A ground-state bootstrap for the compass chain in a field

Each cell n ∈ ℤ has two spins ½, with Pauli matrices (Xₙ, Yₙ, Zₙ) and (X′ₙ, Y′ₙ, Z′ₙ), and

H = Σₙ [−XₙX′ₙ + 0.5 Z′ₙZₙ₊₁ − Zₙ − Z′ₙ].

Without a trial state, bound ⟨Z′ₙZₙ₊₁⟩ and the energy per cell, e, in every translation-invariant ground state.

Bounds are rounded outwards (lower ones down, upper ones up). Widths and percentages come from the printed bounds.

A ground state is stationary and no local operator A can lower its energy, so ⟨[H, A]⟩ = 0 and ⟨A†[H, A]⟩ ≥ 0. For example,

[H, Xₙ] = 2i(−Yₙ + 0.5Z′ₙ₋₁Yₙ),
[H, Zₙ] = 2i(YₙX′ₙ),
[H, X′ₙ] = 2i(−Y′ₙ + 0.5Y′ₙZₙ₊₁),
[H, Z′ₙ] = 2i(XₙY′ₙ).

A semidefinite program over locally translation-invariant density matrices on four spins (ordered 1, 1′, 2, …) gives only ⟨Z′ₙZₙ₊₁⟩ ≥ −1. Each line adds one equation, or the real part of one inequality, rescaled and with its strings translated to the origin. It was picked for its gain and brevity, from up to 12 violated ones tried at that step. Its value at the previous optimum and the program's new bound follow. Any last steps that gained almost nothing are left out.
- A = X′₁ + X′₁Z₂: ⟨Z′₁ + X₁X′₁ + Z′₁Z₂⟩ ≥ 0 (was −1.00), and still ⟨Z′ₙZₙ₊₁⟩ ≥ −1.
- A = 2X₂ + iY₂ + Z′₁X₂: ⟨4Z₁ + 2X₁X′₁ + Z′₁Z₂⟩ ≥ 3 (was −5.00), and now ⟨Z′ₙZₙ₊₁⟩ ≥ −0.508.
- A = 2X′₁ + iY′₁ + X′₁Z₂: ⟨4Z′₁ + 2X₁X′₁ + Z′₁Z₂⟩ ≥ 3 (was 0.14), and now ⟨Z′ₙZₙ₊₁⟩ ≥ −0.172.
- A = Y₁X′₁: ⟨2Z₁ − 2X₁X′₁ + 2Y₁Y′₁ − Y₁Y′₁Z₂ + Z′₁X₂X′₂⟩ = 0 (was −1.32), and now ⟨Z′ₙZₙ₊₁⟩ ≥ −0.135.

Starting afresh from ⟨Z′ₙZₙ₊₁⟩ ≤ 1:
- A = 2X′₁X₂ + iX′₁Y₂ + 2iY′₁X₂: ⟨13Z₁ + 13Z′₁ + 5X₁X′₁ − 12Z′₁Z₂⟩ ≥ 12 (was −12.00), and still ⟨Z′ₙZₙ₊₁⟩ ≤ 1.
- A = Z₁ + 2Z′₁ − 2iX₁Y′₁: ⟨4Z₁ + 4Z′₁ + 9X₁X′₁ − 4Y₁Y′₁ − 4Z₁Z′₁ − 4Z′₁Z₂⟩ ≥ 8 (was −0.19), and now ⟨Z′ₙZₙ₊₁⟩ ≤ 0.620.
- A = X₁Y′₁: ⟨2Z′₁ − 2X₁X′₁ + 2Y₁Y′₁ + X₁X′₁Z₂ − Z′₁Y₂Y′₂⟩ = 0 (was −0.34), and now ⟨Z′ₙZₙ₊₁⟩ ≤ 0.604.

Starting afresh from e ≤ 2.665:
- A = X₁X′₁ + iY₁X′₁ − Y₁Y′₁: ⟨6Z₁ + 6Z′₁ + X₁X′₁ − 4Z₁Z′₁ − 3Z′₁Z₂ − Z₁Z₂ − Z′₁Z′₂ + Z₁Z′₁Z₂ + Z′₁Z₂Z′₂⟩ ≥ 4 (was −22.06), and now e ≤ 0.354.
- A = Z₁ − 2Z′₁ + 2iX₁Y′₁: ⟨4Z₁ + 4Z′₁ + 9X₁X′₁ + 4Y₁Y′₁ + 4Z₁Z′₁ − 4Z′₁Z₂⟩ ≥ 8 (was −10.36), and now e ≤ −0.760.
- A = X₁ + iY₁ + iZ₁Y′₁: ⟨4Z₁ + 2Z′₁ − 2Y₁Y′₁ − 3Z′₁Z₂ + X₁X′₁Z₂ + Z′₁Y₂Y′₂⟩ ≥ 4 (was −1.26), and now e ≤ −1.048.

The state may be averaged over complex conjugation and over the Pauli strings that commute with H, which settles many equations. With the remaining ones that fit the window (for single strings A within it), and the inequalities of all A on k adjacent spins, the bounds are as follows. Widths are those of e, relative to the estimate |e| ≈ 1.8872 from the trial state below.

spins | k | equations | ⟨Z′ₙZₙ₊₁⟩ | e | width / |e| | time
3 | 1 | 0 | −0.133 to 1 | −1.8914 to −1.499 | 21% | 0.05 s
4 | 2 | 2 | 0.490 to 0.601 | −1.8914 to −1.8815 | 0.52% | 0.08 s
5 | 3 | 10 | 0.5555 to 0.5645 | −1.8875 to −1.8844 | 0.16% | 0.3 s
6 | 4 | 40 | 0.5607 to 0.5648 (unconverged) | −1.8877 to −1.8864 (unconverged) | 0.069% | 4 s
7 | 4 | 104 | 0.56137 to 0.56170 | −1.88735 to −1.88707 (unconverged) | 0.015% | 7 s

A matrix-product state of bond dimension 8 has ⟨Z′ₙZₙ₊₁⟩ = 0.5616 and proves e ≤ −1.8872. On seven spins:

conditions | ⟨Z′ₙZₙ₊₁⟩
equations only | −0.724 to 0.898
equations, k = 1 | 0.125 to 0.575
equations, k = 2 | 0.5558 to 0.5620
equations, k = 3 | 0.5584 to 0.5618
equations, k = 4 | 0.56137 to 0.56170
e ≤ −1.8872 only | 0.5568 to 0.5659
equations, k = 4, e ≤ −1.8872 | 0.56137 to 0.56170

The interval from commutators, of width 0.00033, is 28 times narrower than the one from the trial energy, of width 0.0091. Without a trial state, the best bounds are 0.56137 ≤ ⟨Z′ₙZₙ₊₁⟩ ≤ 0.56170 and −1.88735 ≤ e ≤ −1.88707. They come from the first table's row for seven spins. The programs' certificates are not printed.